Raising a lower bound a few operators at a time: 6 electrons in 5 orbitals of sulfine with its H4–C–S–O dihedral at 110°, with one electron removed

Sulfine (CH₂OS, SMILES C=S=O), turned about its C–S bond so that the dihedral H4–C–S–O is 110° (from 180°). Bond lengths in Å: C–S 1.63; S–O 1.46. We keep 6 electrons in 5 localized RHF/6-31G orbitals, and freeze the other 26. Filled in the mean field: 1 = sp(S), 2 = p(O), 3 = π(C–S). Empty: 4 = π*(C–S–O), 5 = outer π(S–O). Outer orbitals lie beyond the valence shells.

Let a_p and b_p remove an up and a down electron from orbital p, and E_pq = a_p†a_q + b_p†b_q. Then H = Σ h_pq E_pq + ½ Σ (pq|rs) (E_pq E_rs − δ_qr E_ps) is defined by these rounded integrals, with h_pq = h_qp and (pq|rs) = (qp|rs) = (rs|pq). Any others are set to zero. That can drop small repulsion integrals, apart from their mean field, which we add to h. With that and the rounding, this H is only a model of the active space. Energies are in millihartree.
h11 = −2575, h22 = −2284, h33 = −2081, h44 = −1885, h55 = −1004, h12 = −79, h13 = 9, h14 = 27, h15 = 139, h23 = −216, h24 = −44, h25 = −186, h34 = 245, h35 = 24, h45 = −54
(11|11) = 609, (11|22) = 289, (11|33) = 368, (11|44) = 351, (11|55) = 293, (22|22) = 652, (22|33) = 275, (22|44) = 354, (22|55) = 508, (33|33) = 401, (33|44) = 384, (33|55) = 253, (44|44) = 406, (44|55) = 305, (55|55) = 446
(12|12) = 5, (13|13) = 41, (14|14) = 37, (15|15) = 17, (23|23) = 20, (24|24) = 76, (25|25) = 100, (34|34) = 107, (35|35) = 6, (45|45) = 29
(11|12) = 4, (11|13) = 5, (11|15) = −52, (11|23) = 41, (11|24) = −27, (11|25) = 10, (11|34) = −104, (11|35) = 6, (22|13) = 12, (22|14) = −19, (22|15) = −23, (22|23) = 29, (22|24) = 138, (22|25) = 139, (22|34) = −34, (22|35) = −12, (22|45) = 80, (33|12) = 5, (33|13) = −3, (33|14) = 3, (33|15) = −22, (33|24) = −47, (33|25) = 14, (33|34) = 3, (33|35) = −8, (33|45) = −12, (44|12) = 3, (44|13) = −2, (44|14) = 2, (44|15) = −24, (44|23) = −3, (44|24) = −12, (44|25) = 48, (44|34) = 21, (44|35) = −13, (44|45) = 4, (55|13) = 4, (55|14) = −9, (55|15) = −17, (55|23) = 21, (55|24) = 96, (55|25) = 89, (55|34) = −37, (55|35) = −7, (55|45) = 52
(12|13) = 12, (12|14) = −12, (12|23) = 3, (12|24) = −4, (12|25) = −3, (12|34) = −2, (13|14) = −38, (13|15) = 4, (13|23) = 5, (13|45) = 4, (14|15) = −4, (14|23) = −5, (14|24) = −3, (14|25) = −2, (14|35) = 2, (14|45) = −6, (15|23) = −7, (15|25) = −4, (15|34) = 15, (15|45) = −4, (23|24) = 10, (23|34) = −41, (23|35) = 2, (23|45) = 9, (24|25) = 52, (24|34) = −20, (24|45) = 37, (25|34) = 3, (25|35) = −2, (25|45) = 42, (34|35) = −11, (34|45) = −16

Here we take one electron away, and keep the same orbitals and geometry.

E₀ is the lowest energy of this finite-basis H for N↑ = 3 up and N↓ = 2 down electrons. Write u_p = a_p†a_p and d_p = b_p†b_p for the occupations. ⟨H⟩ is linear in the moments, the expectation values of normal-ordered products, which make up the reduced density matrices (RDMs). As H is real, we can take the state to be real, so that a product and its adjoint have the same moment. Minimizing ⟨H⟩ over all values of the moments that meet a chosen set of necessary conditions is a semidefinite program, and gives a lower bound (the variational 2-RDM method, or bootstrap).

The N-representability conditions that we impose are:
- Sum rules: ⟨(N↑ − 3)X⟩ = ⟨(N↓ − 2)X⟩ = 0, where X is 1, a_p†a_q or b_p†b_q.
- Box bounds: a product of occupations has a moment between 0 and 1, and any other moment is within ±0.5.
- ⟨A†A⟩ ≥ 0 for each single operator A that is a product of one or two creators or annihilators.
- The square O†O has ⟨O†O⟩ ≥ 0 for every real combination O of the operators in a chosen basis, so that their moment matrix ⟨A†B⟩ is positive semidefinite. It has a block for each way of changing N↑ and N↓: a†a (with b†b and 1), a†b, b†a, aa, ba, bb, a†a†, a†b†, b†b†, a, b, a† and b†. Complete blocks give the P (pair), Q (hole pair) and G (particle–hole) conditions.

This H is small enough to diagonalize, so we do that first. To make a trial state, we take the main kets of the exact lowest state, and optimize and round their amplitudes. This trial state, which we don't normalize, gives an upper bound. In its kets, pq creates the singlet pair a_p†b_q† + a_q†b_p†, pp creates a_p†b_p†, and a lone p creates a_p†.
ψ = 500|11 22 3⟩ − 439|11 33 2⟩ + 136|22 33 1⟩ + 100|11 22 4⟩ − 98|11 24 3⟩ + 61|11 44 2⟩ − 57|11 33 4⟩ − 52|11 34 2⟩ − 49|11 33 5⟩ − 49|11 44 3⟩ − 25|11 45 3⟩ − 18|22 33 4⟩ − 18|22 44 1⟩ − 18|22 44 3⟩ − 17|11 55 3⟩ − 11|11 23 5⟩ + 11|14 22 3⟩ + 11|14 33 2⟩ − 11|33 44 1⟩ + 11|33 44 2⟩ + 10|11 44 5⟩ − 9|11 22 5⟩ + 9|13 44 2⟩ − 8|12 33 5⟩ − 7|15 22 3⟩ + 6|11 25 3⟩ − 6|11 34 5⟩ − 6|22 34 1⟩ − 5|15 22 4⟩ − 5|33 45 1⟩ − 5|33 55 1⟩ + 4|15 34 2⟩ − 3|11 45 2⟩ − 3|11 55 4⟩ − 3|25 33 1⟩ + 2|15 24 3⟩ − 2|15 44 2⟩ + 2|22 45 3⟩ − 2|22 55 3⟩ − 2|33 45 2⟩
Its energy is U ≈ −8308.968, and its correlation energy, counted from the determinant of its most occupied natural orbitals, is 43. The orbitals hold 1.96, 1.54, 1.41, 0.09 and 0.01 electrons, each rounded separately. By the gap we mean U minus the lower bound, and by a gain or loss a rise or fall of the lower bound. We also solve with complete blocks beforehand, and use that bound and E₀ to judge our progress and decide when to stop.

We start from 45 operators, and add 30 by a quick search that, after each solve, takes the candidate with the highest estimated gain per operator. That gives this basis:
Complete blocks: aa, ba, bb
Block a†a: a2†a1, a3†a1
Block a†a†: all but a1†a5†, a2†a3† and a3†a5†
Block a†b†: all but a3†b5†, a4†b5†, a5†b1†, a5†b3†, a5†b4† and a5†b5†
Block a†: a1†, a2†
The bound is then −8326.47.

At each step we look for single operators or small groups that would rule out the current minimizer, and shortlist them, mainly by cheap estimates that use ψ. We try each candidate by solving again, and keep the one that raises the bound most per operator. Those that we show or work through are picked afterwards: the winner, and a sample that favours large gains and violations. Choices are made before rounding, and ties or very near ties are broken arbitrarily. Gains, losses and computed bounds follow from the rounded gaps, so a very small gain or loss shows as zero. Moments, matrix entries, weights and other diagnostics are each rounded from unrounded values, so they can disagree in the last digits, or show as zero when small. Numbers are computed in floating point unless they are called proved. Proved bounds are rounded outwards, and the windows between them come from the printed numbers, as do percentages. By the minimizer we mean the optimal moments, taken near their analytic centre if they aren't unique.

If a square averages to −v at the minimizer, forcing it up to zero should raise the bound by about kv²/2, where k is its stiffness. A new operator often gains more than that, since it allows other squares too. One extra solve gives the stiffness of every square: 1/k = gᵀ(∇²Φ)⁻¹g, where g is the gradient of that average with respect to the independent moments, and Φ = −μ Σ log det is the interior-point solver's barrier, summed over the blocks and scalar inequalities, at the central path's point with μ = gap/200.

Step 1. The gap is 17.50. We try 18 candidates, and show 7.
The off-diagonal moments that lower the minimizer's energy most, relative to ψ, are ⟨a3†a4⟩ = 0.126 (0.151 in ψ; coefficient 490 in ⟨H⟩, counting every term with this moment), ⟨a2†b2†b5a5⟩ = −0.05 (−0.02 in ψ; coefficient 200 in ⟨H⟩) and ⟨u1b3†b4⟩ = −0.034 (−0.059 in ψ; coefficient −208 in ⟨H⟩).
add | lowest eigenvector of the enlarged matrix | eigenvalue −v | eigenvector's square in ψ | k | kv²/2 | gain
a2†a5 | 0.7 a2†a5 + 0.7 a3†a1 + 0.1 a2†a1 | −0.067 | 0.018 | 360 | 0.81 | 0.45
a4†b5, a5†b5 | 0.7 a5†b5 + 0.7 a4†b5 | −0.0037 | 0.00035 | 42000 | 0.29 | 0.64
a2†a3† | 0.7 a2†a3† − 0.7 a1†a4† − 0.2 a2†a5† + 0.04 a1†a2† + … | −0.15 | 0.001 | 48 | 0.54 | 0.93
a3†a5† | 0.7 a1†a2† + 0.7 a3†a5† + 0.1 a2†a5† + 0.07 a4†a5† + … | −0.078 | 0.0060 | 370 | 1.1 | 0.75
a4†b5† | 0.6 a2†b2† + 0.4 a3†b1† + 0.4 a2†b3† + 0.07 a4†b5† + … | −0.0050 | 0.0029 | 41000 | 0.51 | 0.91
a5†b4† | 0.7 a2†b2† + 0.4 a1†b3† + 0.3 a2†b4† + 0.1 a5†b4† + … | −0.0088 | 0.0072 | 22000 | 0.85 | 1.83
a5†b5† | 0.8 a2†b2† + 0.3 a2†b5† + 0.3 a2†b3† + 0.09 a5†b5† + … | −0.0072 | 0.0061 | 36000 | 0.93 | 2.19
We keep a5†b5†, which puts a pair into outer π(S–O).

The dual solution is a certificate: it writes ⟨H⟩ as the bound plus nonnegative terms, such as weighted squares. A term's slack is its value in ψ, so the slacks add up to the gap and show where the bound, or ψ, falls short. In a tight certificate, an operator's square can therefore have a large weight only if the operator nearly annihilates ψ. A certificate's split into squares isn't unique, so squares that we quote in different places can come from different splits.

Step 2. The gap is 15.31. We try 16 candidates, and show 9.
Terms with most slack, taking at most one from each block: the square of b4a5 + 0.83 b2a5 + 0.8 b5a5 + 0.53 b5a4 + … with weight 192 has 2.8; the square of a2†b2† + 0.34 a4†b2† + 0.3 a2†b4† + 0.25 a2†b5† + … with weight 407 has 1.7; the square of b5b4 − 0.83 b4b2 + 0.69 b4b3 + 0.3 b5b2 + … with weight 61 has 1.0.
(a) The minimizer has ⟨a1†a2†a5a3⟩ = −0.082 (0.00 in ψ; coefficient 14 in ⟨H⟩), ⟨u1⟩ = 1.00, ⟨u5⟩ = 0.01, ⟨u1u3⟩ = 0.96 and ⟨u2u5⟩ = 0.00. For O = a2†a5 + 0.9 a3†a1,
⟨O†O⟩ = [⟨u5⟩ − ⟨u2u5⟩] + 0.81[⟨u1⟩ − ⟨u1u3⟩] + 1.8⟨a1†a2†a5a3⟩ = 0.010 + 0.032 − 0.148 = −0.106, against 0.036 in ψ.
Adding a2†a5 would give the enlarged matrix the lowest eigenvalue −0.063, whose eigenvector's square has stiffness 370, which suggests a gain of 0.73. It gains 0.42.
(b) The minimizer has ⟨a1†a4†a3a2⟩ = 0.15 (0.00 in ψ; coefficient −4 in ⟨H⟩). For A = a1†a4† and B = a2†a3†,
⟨A†A⟩ = 1 − ⟨u1⟩ − ⟨u4⟩ + ⟨u1u4⟩ = 0
⟨A†B⟩ = ⟨a1†a4†a3a2⟩ = 0.15, ⟨B†B⟩ = 1 − ⟨u2⟩ − ⟨u3⟩ + ⟨u2u3⟩ = 0
So O = A − B has ⟨O†O⟩ = −0.30, against less than 0.001 in ψ.
Adding a2†a3† would give eigenvalue −0.15 and stiffness 59, so we expect 0.66. It gains 0.94.
Gains from other candidates: a1†a2 and a3†a4 → 0.30; b1†b5 → 0.03; a4†b4 and a5†b5 → 0.69; b1†a1, b1†a5 and b2†a1 → 0.36; a3†a5† → 0.73; a3†b5† → 0.80; a5†b4† → 2.01.
We keep a5†b4†, which puts a pair into π*(C–S–O) and outer π(S–O).

Step 3. The gap is 13.30. We try 14 candidates, and show 9.
Slack in each block or other part of the certificate, leaving out any that rounds to zero: single operators 0.6, aa 1.4, ba 6.0, bb 1.4, a†a† 0.3, a†b† 3.6.
The minimizer has ⟨u2d2⟩ = 0.570 (0.558 in ψ), ⟨d2⟩ = 0.5783, ⟨u3d2⟩ = 0.560 and ⟨d2a2†a3⟩ = 0.0189. For O = a2†b2 + 0.8 a3†b2,
⟨O†O⟩ = [⟨d2⟩ − ⟨u2d2⟩] + 0.64[⟨d2⟩ − ⟨u3d2⟩] − 1.6⟨d2a2†a3⟩ = 0.0083 + 0.0117 − 0.0302 = −0.0102, against 0.0014 in ψ.
Adding a2†b2 and a3†b2 would give eigenvalue −0.0063 and stiffness 20000, so we expect 0.40. They gain 0.55.
Other candidates:
add | eigenvector | −v | in ψ | k | kv²/2 | gain
a1†a3, a2†a4 | 0.7 a1†a3 + 0.7 a2†a4 + … | −0.14 | 0.016 | 79 | 0.77 | 0.34
a2†b2, a3†b2, a3†b3 | 0.8 a2†b2 + 0.4 a3†b2 + 0.4 a3†b3 | −0.0092 | 0.00067 | 18000 | 0.76 | 0.93
b1†a1, b1†a5, b2†a1 | 0.7 b1†a5 + 0.6 b1†a1 + 0.2 b2†a1 | −0.027 | 0.0015 | 1400 | 0.51 | 0.55
a2†a3† | 0.7 a2†a3† − 0.7 a1†a4† − 0.1 a2†a5† + 0.03 a1†a2† + … | −0.15 | <0.001 | 80 | 0.90 | 0.89
a3†a5† | 0.7 a1†a2† + 0.7 a3†a5† + 0.1 a2†a5† + 0.07 a4†a5† + … | −0.062 | 0.0055 | 420 | 0.81 | 0.63
a3†b5† | 0.6 a2†b1† − 0.6 a3†b5† − 0.3 a1†b1† − 0.2 a2†b3† + … | −0.034 | 0.012 | 780 | 0.45 | 0.84
a5†b1† | 0.6 a5†b1† − 0.5 a1†b1† − 0.3 a2†b1† + 0.3 a3†b1† + … | −0.041 | 0.0020 | 1200 | 1.0 | 1.57
a5†b3† | 0.4 a5†b2† + 0.4 a1†b2† + 0.4 a1†b3† + 0.4 a5†b3† + … | −0.026 | 0.012 | 1400 | 0.47 | 1.13
We keep a5†b1†, which puts a pair into sp(S) and outer π(S–O). To see why a5†b1† and a5†b2† go together, note that a5†b1†|22 33 1⟩ = a5†b2†|11 33 2⟩. These kets have amplitudes 136 and −439 in ψ, so they cancel in a5†b1† + 0.31 a5†b2†. Its square averages to 0.0042 in ψ, against 0.041 for a5†b1† alone. The new certificate has a5†b1† in the square of a4†b1† + 0.47 a5†b1† + 0.36 a4†b2† − 0.35 a1†b1† + 0.14 a5†b2† + …, with weight 117, and its cross terms with a5†b1† supply −38 of the coefficient −104 of ⟨d1a1†a5⟩ in ⟨H⟩.

Step 4. The gap is 11.73. We try 14 candidates, and show 7.
Off the diagonal, the energy is lowered most by ⟨a3†a4⟩ = 0.129 (0.151 in ψ; coefficient 490 in ⟨H⟩), ⟨d2a2†a5⟩ = 0.000 (0.018 in ψ; coefficient 278 in ⟨H⟩), ⟨a2†b2†b5a5⟩ = −0.044 (−0.019 in ψ; coefficient 200 in ⟨H⟩) and ⟨a3†b3†b4a4⟩ = −0.076 (−0.059 in ψ; coefficient 214 in ⟨H⟩).
The minimizer has ⟨u1a3†a5⟩ = −0.045 (−0.021 in ψ; coefficient 4 in ⟨H⟩), ⟨u1⟩ = 0.996, ⟨u3⟩ = 0.967, ⟨u5⟩ = 0.010, ⟨u1u3⟩ = 0.964, ⟨u1u5⟩ = 0.008 and ⟨a3†a5⟩ = −0.022. For O = a1†a3† + a1†a5†,
⟨O†O⟩ = [1 − ⟨u1⟩ − ⟨u3⟩ + ⟨u1u3⟩] + [1 − ⟨u1⟩ − ⟨u5⟩ + ⟨u1u5⟩] + 2[⟨u1a3†a5⟩ − ⟨a3†a5⟩] = 0.001 + 0.002 − 0.046 = −0.043, against 0.0023 in ψ.
Adding a1†a5† would give eigenvalue −0.024 and stiffness 850, so we expect 0.24. It gains 0.40.
Other candidates:
add | eigenvector | −v | in ψ | k | kv²/2 | gain
a1†a3, a2†a4 | 0.7 a1†a3 + 0.7 a2†a4 + … | −0.14 | 0.016 | 90 | 0.88 | 0.36
b1†b5 | 0.9 b1†b5 + 0.5 a3†a1 + 0.1 a2†a1 | −0.0072 | 0.0073 | 510 | 0.01 | 0.02
a2†b2, a3†b2 | 0.8 a2†b2 + 0.6 a3†b2 | −0.0069 | 0.0011 | 20000 | 0.48 | 0.62
a2†a3† | 0.7 a2†a3† − 0.7 a1†a4† − 0.1 a2†a5† + … | −0.15 | <0.001 | 89 | 1.0 | 0.81
a4†b5† | 0.6 a2†b2† + 0.5 a3†b1† + 0.5 a2†b3† + 0.07 a4†b5† + … | −0.0044 | 0.0020 | 67000 | 0.65 | 1.05
a5†b3† | 0.7 a2†b1† + 0.3 a5†b2† + 0.3 a2†b2† + 0.3 a5†b3† + … | −0.011 | 0.0064 | 1300 | 0.08 | 0.46
We keep a4†b5†, which puts a pair into π*(C–S–O) and outer π(S–O).

Step 5. The gap is 10.68. We try 13 candidates, and show 8.
Terms with most slack: the square of b5a5 + 0.55 b2a5 + 0.41 b5a3 + 0.34 b4a5 + … with weight 301 has 1.1; the square of b5b4 − 0.81 b4b2 + 0.73 b4b3 + 0.32 b5b2 + … with weight 59 has 1.0.
(a) The minimizer has ⟨a1†a4†a3a2⟩ = 0.15 (0.00 in ψ; coefficient −4 in ⟨H⟩). For A = a1†a4† and B = a2†a3†,
⟨A†A⟩ = 1 − ⟨u1⟩ − ⟨u4⟩ + ⟨u1u4⟩ = 0.00
⟨A†B⟩ = ⟨a1†a4†a3a2⟩ = 0.15, ⟨B†B⟩ = 1 − ⟨u2⟩ − ⟨u3⟩ + ⟨u2u3⟩ = 0.00
So O = A − B has ⟨O†O⟩ = −0.30, against less than 0.001 in ψ.
Adding a2†a3† would give eigenvalue −0.15 and stiffness 96, so we expect 1.1. It gains 0.79.
(b) The minimizer has ⟨a2†b1†b5a3⟩ = 0.036 (0.00 in ψ; coefficient −14 in ⟨H⟩), ⟨u2⟩ = 0.966, ⟨u3⟩ = 0.966, ⟨d1⟩ = 0.940, ⟨d5⟩ = 0.003, ⟨u2d1⟩ = 0.907 and ⟨u3d5⟩ = 0.002. For O = a2†b1† − 0.7 a3†b5†,
⟨O†O⟩ = [1 − ⟨u2⟩ − ⟨d1⟩ + ⟨u2d1⟩] + 0.49[1 − ⟨u3⟩ − ⟨d5⟩ + ⟨u3d5⟩] − 1.4⟨a2†b1†b5a3⟩ = 0.001 + 0.016 − 0.050 = −0.033, against 0.017 in ψ.
Adding a3†b5† would give eigenvalue −0.037 and stiffness 830, so we expect 0.57. It gains 0.72.
Gains from other candidates: a1†a2 and a3†a4 → 0.35; a1†a3 and a2†a4 → 0.35; a2†b2 and a3†b2 → 0.54; a2†b2, a3†b2 and a3†b3 → 0.99; b2†a2, b2†a5 and b3†a2 → 0.09; a1†a5† → 0.40.
We keep a2†a3†, which puts a pair into p(O) and π(C–S).

Step 6. The gap is 9.89. We try 12 candidates, and show 8.
(a) The minimizer has ⟨a1†a2†a5a3⟩ = −0.046 (0.00 in ψ; coefficient 14 in ⟨H⟩), ⟨u1⟩ = 0.996, ⟨u5⟩ = 0.010, ⟨u1u3⟩ = 0.962 and ⟨u2u5⟩ = 0.002. For O = a2†a5 + 0.8 a3†a1,
⟨O†O⟩ = [⟨u5⟩ − ⟨u2u5⟩] + 0.64[⟨u1⟩ − ⟨u1u3⟩] + 1.6⟨a1†a2†a5a3⟩ = 0.008 + 0.022 − 0.074 = −0.044, against 0.030 in ψ.
Adding a2†a5 would give eigenvalue −0.028 and stiffness 700, so we expect 0.27. It gains 0.22.
(b) The minimizer has ⟨a2†b1†b5a3⟩ = 0.035 (0.00 in ψ; coefficient −14 in ⟨H⟩), ⟨u2d1⟩ = 0.908 (0.921 in ψ), ⟨u2⟩ = 0.965, ⟨u3⟩ = 0.965, ⟨d1⟩ = 0.941, ⟨d5⟩ = 0.003 and ⟨u3d5⟩ = 0.002. For O = a2†b1† − 0.6 a3†b5†,
⟨O†O⟩ = [1 − ⟨u2⟩ − ⟨d1⟩ + ⟨u2d1⟩] + 0.36[1 − ⟨u3⟩ − ⟨d5⟩ + ⟨u3d5⟩] − 1.2⟨a2†b1†b5a3⟩ = 0.002 + 0.012 − 0.042 = −0.028, against 0.013 in ψ.
Adding a3†b5† would give eigenvalue −0.037 and stiffness 840, so we expect 0.57. It gains 0.70.
(c) The minimizer has ⟨u1u2⟩ = 0.962 and ⟨u3u5⟩ = 0.007. For O = a1†a2† + 0.7 a3†a5†,
⟨O†O⟩ = [1 − ⟨u1⟩ − ⟨u2⟩ + ⟨u1u2⟩] + 0.49[1 − ⟨u3⟩ − ⟨u5⟩ + ⟨u3u5⟩] + 1.4⟨a1†a2†a5a3⟩ = 0.001 + 0.016 − 0.064 = −0.047, against 0.017 in ψ.
Adding a3†a5† would give eigenvalue −0.041 and stiffness 740, so we expect 0.62. It gains 0.58.
Gains from other candidates: a1†a5, a3†a2 and b1†b5 → 0.66; a2†b2 and a3†b2 → 0.53; a2†b2, a3†b2 and a3†b3 → 0.99; a1†a5† → 0.26; a5†b3† → 0.40.
We keep a3†b5†, which puts a pair into π(C–S) and outer π(S–O).

Step 7. The gap is 9.19. We try 13 candidates, and show 8.
Slack by part: single operators 0.8, aa 0.7, ba 3.0, bb 1.4, a†a† 0.4, a†b† 2.9.
(a) The minimizer has ⟨a1†a2†a5a3⟩ = −0.044 (0.00 in ψ; coefficient 14 in ⟨H⟩), ⟨u1⟩ = 0.997, ⟨u2⟩ = 0.965, ⟨u3⟩ = 0.966, ⟨u5⟩ = 0.010, ⟨u1u2⟩ = 0.962 and ⟨u3u5⟩ = 0.007. For O = a1†a2† + 0.7 a3†a5†,
⟨O†O⟩ = [1 − ⟨u1⟩ − ⟨u2⟩ + ⟨u1u2⟩] + 0.49[1 − ⟨u3⟩ − ⟨u5⟩ + ⟨u3u5⟩] + 1.4⟨a1†a2†a5a3⟩ = 0.000 + 0.015 − 0.062 = −0.047, against 0.017 in ψ.
Adding a3†a5† would give eigenvalue −0.040 and stiffness 750, so we expect 0.60. It gains 0.56.
(b) The minimizer has ⟨u2d1⟩ = 0.908 (0.921 in ψ) and ⟨a2†b1†b2a5⟩ = −0.006 (0.004 in ψ; coefficient −6 in ⟨H⟩). For A = a2†b1†, B = a5†b2† and C = a5†b3†,
⟨A†A⟩ = 1 − ⟨u2⟩ − ⟨d1⟩ + ⟨u2d1⟩ = 0.0016
⟨A†B⟩ = ⟨a2†b1†b2a5⟩ = −0.0064, ⟨B†B⟩ = 1 − ⟨u5⟩ − ⟨d2⟩ + ⟨u5d2⟩ = 0.411
⟨A†C⟩ = ⟨a2†b1†b3a5⟩ = −0.0155, ⟨B†C⟩ = −⟨b2†b3⟩ + ⟨u5b2†b3⟩ = −0.431, ⟨C†C⟩ = 1 − ⟨u5⟩ − ⟨d3⟩ + ⟨u5d3⟩ = 0.540
So O = A + 0.3B + 0.23C has ⟨O†O⟩ = −0.0033, against 0.0072 in ψ.
Adding a5†b3† would give eigenvalue −0.0086 and stiffness 1700, so we expect 0.06. It gains 0.43.
Gains from other candidates: a1†a5 and a3†a2 → 0.31; a2†a5 → 0.21; a2†b2 and a3†b2 → 0.41; a2†b2, a3†b2 and a3†b3 → 0.84; a4†b3 and a4†b4 → 0.35; a1†a5† → 0.24.
We keep a3†a5†, which puts a pair into π(C–S) and outer π(S–O).

Step 8. The gap is 8.63. We try 13 candidates, and show 7.
(a) The minimizer has ⟨u5d5⟩ = 0.0027 (0.0007 in ψ), ⟨d5a4†a5⟩ = 0.0017 (0.0009 in ψ; coefficient 104 in ⟨H⟩), ⟨u4d5⟩ = 0.0027 (0.0014 in ψ) and ⟨d5⟩ = 0.0027. For O = a4†b5 + a5†b5,
⟨O†O⟩ = [⟨d5⟩ − ⟨u4d5⟩] + [⟨d5⟩ − ⟨u5d5⟩] − 2⟨d5a4†a5⟩ = 0.0000 + 0.0000 − 0.0034 = −0.0034, against 0.00067 in ψ.
Adding a4†b5 and a5†b5 would give eigenvalue −0.0017 and stiffness 130000, so we expect 0.19. They gain 0.42.
(b) The minimizer has ⟨u2d1⟩ = 0.909 (0.921 in ψ) and ⟨u2⟩ = 0.966 (0.961 in ψ). For A = a2†b1†, B = a5†b2† and C = a5†b3†,
⟨A†A⟩ = 1 − ⟨u2⟩ − ⟨d1⟩ + ⟨u2d1⟩ = 0.0016
⟨A†B⟩ = ⟨a2†b1†b2a5⟩ = −0.005, ⟨B†B⟩ = 1 − ⟨u5⟩ − ⟨d2⟩ + ⟨u5d2⟩ = 0.41
⟨A†C⟩ = ⟨a2†b1†b3a5⟩ = −0.016, ⟨B†C⟩ = −⟨b2†b3⟩ + ⟨u5b2†b3⟩ = −0.431, ⟨C†C⟩ = 1 − ⟨u5⟩ − ⟨d3⟩ + ⟨u5d3⟩ = 0.54
So O = A + 0.2B + 0.2C has ⟨O†O⟩ = −0.0033, against 0.0040 in ψ.
Adding a5†b3† would give eigenvalue −0.0080 and stiffness 2000, so we expect 0.06. It gains 0.43.
(c) The minimizer has ⟨u2d2⟩ = 0.569 (0.558 in ψ) and ⟨u3d3⟩ = 0.449 (0.434 in ψ). For A = a2†b2, B = a3†b2 and C = a3†b3,
⟨A†A⟩ = ⟨d2⟩ − ⟨u2d2⟩ = 0.010
⟨A†B⟩ = −⟨d2a2†a3⟩ = −0.019, ⟨B†B⟩ = ⟨d2⟩ − ⟨u3d2⟩ = 0.019
⟨A†C⟩ = −⟨a2†b3†b2a3⟩ = −0.013, ⟨B†C⟩ = ⟨b2†b3⟩ − ⟨u3b2†b3⟩ = 0.008, ⟨C†C⟩ = ⟨d3⟩ − ⟨u3d3⟩ = 0.008
So O = A + 0.5B + 0.5C has ⟨O†O⟩ = −0.011, against 0.0016 in ψ.
Adding a2†b2, a3†b2 and a3†b3 would give eigenvalue −0.0077 and stiffness 23000, so we expect 0.68. They gain 0.86.
Gains from other candidates: a2†b2 and a3†b2 → 0.42; a3†b3 and a4†b4 → 0.34; a4†b2 and a4†b4 → 0.33; a1†a5† → 0.04.
We keep a5†b3†, which puts a pair into π(C–S) and outer π(S–O). The operator a5†b3† + 1.2 a5†b2† puts an electron into the combination of orbitals φ3 + 1.2φ2 (where φ_p is orbital p), which already holds 0.95 down electrons. So its square averages to only 0.11 in ψ, against 0.56 for a5†b3† alone.

Step 9. The gap is 8.20. We try 13 candidates, and show 4.
Off the diagonal, the energy is lowered most by ⟨a3†a4⟩ = 0.137 (0.151 in ψ; coefficient 490 in ⟨H⟩), ⟨a3†b3†b4a4⟩ = −0.076 (−0.059 in ψ; coefficient 214 in ⟨H⟩) and ⟨a2†b2†b5a5⟩ = −0.037 (−0.019 in ψ; coefficient 200 in ⟨H⟩).
Gains from some candidates: a2†b2 and a3†b2 → 0.37; a2†b2, a3†b2 and a3†b3 → 0.80; a2†b3, a3†b4 and a4†b3 → 0.48; a1†a5† → 0.04.
A larger group can help where its members can't. So when progress is slow, we may also add many of a block's operators at once, and repeatedly drop those that the certificate needs least. Of the groups along the way that are small enough for one step (never over 14) and keep over 15% of the gain that the pruning starts with, we take the one that gains most per operator. Blocks that are hardly violated or lack fewer than four operators are left out. A dash means that the operators added gain too little to be worth pruning, or that pruning left no such group.
block | lowest eigenvalue if complete | missing operators | gain from all | group left by pruning | its gain | per operator
a†a | −0.041 | 49 | 7.47 | a2†a4, a2†a5, a3†a4, b1†b2, b1†b4, b3†b2, b4†b2, b4†b3, b5†b2 | 2.53 | 0.28
a†b | −0.013 | 25 | 4.18 | a2†b2, a3†b2, a4†b4 | 0.77 | 0.26
b†a | −0.0079 | 25 | 1.76 | b2†a2, b2†a4, b2†a5, b3†a5, b4†a2, b5†a2 | 0.98 | 0.16
We keep a2†a4, a2†a5, a3†a4, b1†b2, b1†b4, b3†b2, b4†b2, b4†b3 and b5†b2.

Step 10. The gap is 5.67. We try 32 candidates, and show 8.
Off the diagonal, the energy is lowered most by ⟨a2†b2†b5a5⟩ = −0.033 (−0.019 in ψ; coefficient 200 in ⟨H⟩), ⟨a3†b3†b4a4⟩ = −0.071 (−0.059 in ψ; coefficient 214 in ⟨H⟩), ⟨a3†a4⟩ = 0.146 (0.151 in ψ; coefficient 490 in ⟨H⟩) and ⟨b1†b2⟩ = 0.132 (0.124 in ψ; coefficient −158 in ⟨H⟩).
add | eigenvector | −v | in ψ | k | kv²/2 | gain
a3†a2 | 0.6 a2†a5 + 0.6 a2†a4 + 0.5 a3†a4 + 0.1 a3†a2 + … | −0.00030 | 0.0017 | 900000 | 0.04 | 0.09
a3†a5 | 0.7 a3†a5 − 0.4 b1†b2 − 0.4 a2†a4 − 0.3 a3†a4 + … | −0.0035 | 0.0029 | 11000 | 0.07 | 0.12
a4†a2 | 0.6 a2†a4 + 0.5 a2†a5 + 0.5 a3†a4 − 0.022 a4†a2 + … | −0.00040 | 0.0022 | 460000 | 0.04 | 0.10
a4†a3 | 0.7 a2†a5 + 0.5 b1†b2 + 0.3 a2†a4 + 0.05 a4†a3 + … | −0.0022 | 0.0043 | 41000 | 0.10 | 0.22
a4†a5 | 0.5 b1†b2 + 0.5 a2†a5 − 0.4 a4†a5 + 0.4 a2†a4 + … | −0.0021 | 0.0019 | 70000 | 0.15 | 0.35
d1 | 0.7 b1†b2 + 0.5 a3†a4 + 0.4 b1†b4 − 0.1 d1 + … | −0.0031 | 0.0027 | 25000 | 0.12 | 0.16
b2†b3 | 0.5 b1†b4 − 0.5 a2†a4 + 0.5 a3†a4 − 0.2 b2†b3 + … | −0.0054 | 0.0023 | 11000 | 0.16 | 0.33
a1†a5† | 0.7 a1†a5† + 0.6 a3†a4† + 0.4 a2†a3† − 0.2 a1†a4† + … | −0.0061 | 0.00087 | 400 | 0.01 | 0.12
We keep a4†a5, which moves an electron from outer π(S–O) to π*(C–S–O). Since a4†a5 takes an electron from the nearly empty outer π(S–O), it nearly annihilates ψ, and its square averages to only 0.0075 there. The new certificate has a4†a5 in the square of a2†a5 + 0.9 a2†a4 + 0.68 a3†a4 − 0.56 a4†a5 + 0.11 b4†b3 + …, with weight 117, and its cross terms with a4†a5 supply −14 of the coefficient −32 of ⟨a4†b3†b4a5⟩ in ⟨H⟩.

Step 11. The gap is 5.32. We try 31 candidates, and show 4.
Gains from some candidates: a4†a3 and d1 → 0.38; b2†b3 → 0.16; b5†b3 → 0.07; a1†a5† → 0.14.
We again try pruning whole blocks.
block | lowest eigenvalue if complete | missing operators | gain from all | group left by pruning | its gain | per operator
a†a | −0.024 | 39 | 4.59 | u2, a4†a2, a4†a3, a5†a2, b1†b3, b1†b5, b2†b3, b2†b4, b2†b5, b3†b4, b3†b5 | 2.20 | 0.20
a†b | −0.010 | 25 | 2.69 | a4†b2, a4†b4, a4†b5, a5†b1, a5†b2, a5†b3, a5†b4 | 1.02 | 0.15
b†a | −0.0047 | 25 | 0.58 | b1†a2, b1†a3, b1†a4, b1†a5, b2†a2, b2†a5, b3†a2, b3†a4, b3†a5, b4†a1, b4†a3, b4†a5, b5†a2, b5†a3 | 0.35 | 0.025
We keep u2, a4†a2, a4†a3, a5†a2, b1†b3, b1†b5, b2†b3, b2†b4, b2†b5, b3†b4 and b3†b5.

With 29 operators added, the bound is −8312.09 and the gap is 3.12. We stop here to keep the program small.

To judge what completing one block would gain, we can add up kv²/2 over the negative eigenvectors that it would have at the last minimizer:
block | lowest eigenvalue | Σ kv²/2 | gain
a†a | −0.017 | 1.0 | 2.39
a†b | −0.0073 | 0.80 | 1.52
b†a | −0.0035 | 0.28 | 0.47
a†a† | −0.015 | 0.03 | 0.16
b†b† | 0.0002 | 0 | 0.00
Completing every block, which gives all of P, Q and G, would leave a gap of 0.461. Adding the T1 and T2 conditions as well, ⟨O†O + OO†⟩ ≥ 0 for every cubic O, would leave 0.160.

The sum-of-squares certificate for the conditions that we chose, rounded to rational numbers and verified in exact arithmetic, proves E₀ ≥ −8312.09. These are some of its main squares:
weight | operator | slack
427 | a2†b2† + 0.29 a4†b2† + 0.26 a2†b4† + 0.19 a2†b5† + … | 0.21
141 | b4a4 + 0.6 b3a4 + 0.5 b4a3 + 0.43 b3a3 + … | 0.11
115 | a3†b3† + 0.3 a4†b1† − 0.25 a3†b1† − 0.19 a2†b4† + … | 0.06
112 | a2†a4 + 0.77 a3†a4 − 0.45 b1†b2 − 0.25 a4†a5 + … | 0.14
75 | b3†b4 + 0.74 b2†b4 + 0.7 b1†b5 − 0.63 b1†b3 + … | 0.12
32 | b4b3 + 0.91 b3b2 − 0.58 b4b1 − 0.51 b3b1 + … | 0.003
Note that a2†b2†|11 33 4⟩ = −a4†b2†|11 33 2⟩. These kets have amplitudes −57 and −439 in ψ, so they cancel in a2†b2† + 0.13 a4†b2†. Its square averages to 0.012 in ψ, against 0.019 for a2†b2† alone.

With the trial state, we have proved −8312.09 ≤ E₀ ≤ −8308.96, a window of 3.13, or 7.3% of ψ's correlation energy. Our earlier diagonalization gave E₀ ≈ −8309.13, so the lower bound is off by 2.96 and the upper by 0.17.